The scattering length of the Woods–Saxon potential of radius 1 in the s wave, bounded by its Born series

In the continuum in three dimensions, H = −∇² + g v(r) (ħ = 1, mass ½), with v(r) = 1/(1 + e^(r − 1)). At zero energy and ℓ = 0 the radial function R approaches 1 − a/r. How tightly do N Born terms confine a at g = −0.46 and g = 2.5, and what changes with ℓ = 1?

Bounds are rounded outwards (lower ones down, upper ones up), as is the limit on the eigenvalues x, but coefficients in formulas go to the nearest. Percentages, except shares of μ, come from the printed numbers.

In the Born series a = m₀g − m₁g² + m₂g³ − …, each order inserts v and the zero-energy Green function 1/max(r, s) once more. Piecewise Taylor polynomials enclose these nested integrals in 0.4 s:

m₀ = ∫ r² v dr ≈ 4.328331
m₁ ≈ 5.193592, m₂ ≈ 6.678044, m₃ ≈ 8.661652, m₄ ≈ 11.24938, m₅ ≈ 14.61335, m₆ ≈ 18.98396

These are moments of a positive measure μ on the eigenvalues x of the Birman–Schwinger kernel K = √v (−∇²)⁻¹ √v, and a = ∫ g dμ/(1 + gx). Here Tr K ≈ 1.8063, which exceeds each x, so 0 < x < 1/0.55. For g > −0.55, Jensen's inequality for dμ shows that 4.32833g/(1 + 1.19991g) is below a for repulsion and above it for attraction. For x dμ it gives a ≤ 4.32833g − 5.19359g²/(1 + 1.28582g). For (1 − 0.55x)dμ, whose mean is (m₁ − 0.55m₂)/(m₀ − 0.55m₁) ≈ 1.03316, it gives a ≥ 3.40897g/(1 + 1.03316g) + 0.919364g/(1 + 20g/11). With m₀m₂ − m₁² ≈ 1.9314, m₀m₃ − m₁m₂ ≈ 2.8075 and m₁m₃ − m₂² ≈ 0.38882, the two-point Gauss rule sharpens the first formula to (4.32833g + 1.09807g²)/(1 + 1.45360g + 0.201316g²). Decimals are shown rounded, while these formulas, the Born sums and the bounds use unrounded ones. The tables use such rules for N moments, fixing nodes at the ends of the range as needed (Radau, Lobatto), and gaps are relative to a as found by direct integration.

At g = −0.46 the sector has no bound state, since 0.46 < 0.55:
N | Born sum | lower | upper | gap
1 | −1.991 | −12.17 | −1.99 | 216%
2 | −3.090 | −8.71 | −4.44 | 91%
3 | −3.740 | −5.58 | −4.681 | 19%
4 | −4.128 | −4.801 | −4.70307 | 2.1%
5 | −4.360 | −4.7060 | −4.703559 | 0.052%
6 | −4.498 | −4.703647 | −4.70357456 | 0.0015%
Direct integration (uncertified) gives −4.70357474, so the four-term sum misses by 12% and the Gauss rule by 0.011%.

At g = 2.5 the series diverges, its radius being below m₀/m₁ ≈ 0.8334:
N | Born sum | lower | upper | gap
1 | 10.82 | 1.95 | 10.83 | 295%
2 | −21.64 | 2.70 | 4.97 | 75%
3 | 82.71 | 2.79 | 3.12 | 11%
4 | −255.6 | 3.0012 | 3.089 | 2.9%
5 | 842.9 | 3.0028 | 3.0096 | 0.23%
6 | −2725 | 3.008493 | 3.00934 | 0.028%
7 | 8862 | 3.008504 | 3.0085482 | 0.0015%
Direct integration (uncertified) gives 3.0085444, so the upper bound has 92% of the slack at N = 4.

With ℓ = 1, R approaches r − a/r²:
m₀ = ∫ r⁴ v dr/3 ≈ 20.32315
m₁ ≈ 3.243999, m₂ ≈ 0.7813056, m₃ ≈ 0.2070808
Now Tr K ≈ 0.60210 and Tr K² ≈ 0.092985, so 0 < x < 1/3.2. For g > −3.2, 13.0718g/(1 + 0.0748133g) + 7.25138g/(1 + 5g/16) ≤ a ≤ 20.3232g − 3.24400g²/(1 + 0.240846g). At g = −0.46 that is −10.1230 ≤ a ≤ −10.1206, around the integrated −10.121733, a gap of 0.024% instead of 19%. The Gauss rule (20.3232g + 3.10897g²)/(1 + 0.312598g + 0.0114530g²) gives a ≤ −10.121712. Numerically, the largest x is 1/3.608 instead of 1/0.7698, and its share of μ 47% instead of 91%.